Casimir inequalities for the spin-½ Heisenberg branched chain

Each cell n ∈ ℤ has spins aₙ, bₙ and cₙ of length ½ (ħ = 1), and

H = Σₙ [−aₙ·cₙ − cₙ·aₙ₊₁ + aₙ·bₙ].

Bound the ground-state energy per cell, e, in exact rationals by adding angular momenta.

Bounds and percentage ranges are rounded outwards (lower ends down, upper ends up), but a fraction's decimal after ≈ is rounded to the nearest. The gap and percentages come from the printed bounds.

Averaged over n, let x = ⟨aₙ·cₙ + cₙ·aₙ₊₁⟩/2 and y = ⟨aₙ·bₙ⟩, so that e = −2x + y. A block here is two groups of spins, with one coupling inside each and one between them. The pairs in a group of total length A add up to [A(A + 1) − Σs(s + 1)]/2, and groups of lengths A ≥ B have a scalar product in [−B(A + 1), AB]. A block's lowest level, averaged over its images under the lattice's symmetries, is a linear inequality on the means, and a linear program combines these.

Single bonds give x ≤ 1/4 and y ≥ −3/4, so e ≥ −1/2 − 3/4 = −5/4 = −1.25. Such blocks of three, four, five or six gain nothing in x and y alone.

All two-group blocks of up to six among seven consecutive spins (ordered a₁, b₁, c₁, a₂, …), with 13 unknowns, stay at −5/4.

From above, take products of blocks in which two groups at full length are coupled to their least total spin. The projection theorem gives the moments, and a bond between blocks has their product. Periods of 1, 2 and 3 cells were searched.
- Single spins, repeated every cell: point a₁, c₁ up and b₁ down. Then x = 1/4 and y = −1/4, so e ≤ −3/4 = −0.75.
- Pairs: nothing lower was found.
- Up to five spins, repeated every cell: couple a₁ + c₁ (spin 1) with b₁ to total spin ½, pointing up, so that, for example, ⟨a₁·b₁⟩ = −1/2, ⟨aᶻ₁⟩ = 1/3 and ⟨bᶻ₁⟩ = −1/6. Then x = (1/9 + 1/4)/2 = 13/72 and y = −1/2, so e ≤ −31/36 ≈ −0.8611.

Numerically, locally translation-invariant density matrices on 11 spins certify e ≥ −1.01988 (1 s for the best cluster tried), and a matrix-product state of bond dimension 32 certifies e ≤ −1.01972 (0.7 s). The gap between the rational bounds −5/4 and −31/36 is 0.389, about 38% of |e| ≈ 1.01972. By the numerical bounds, the rational lower bound's own error is 59 to 60% of that gap.

The matrix-product state has x = 0.198 and y = −0.624 (uncertified). Its excess over −5/4 is the sum of each inequality's slack times its multiplier:

inequality | slack | multiplier | product
x ≤ 1/4 | 0.052 | 2 | 0.104
y ≥ −3/4 | 0.126 | 1 | 0.126

These products, from the rounded means, add up to 0.230.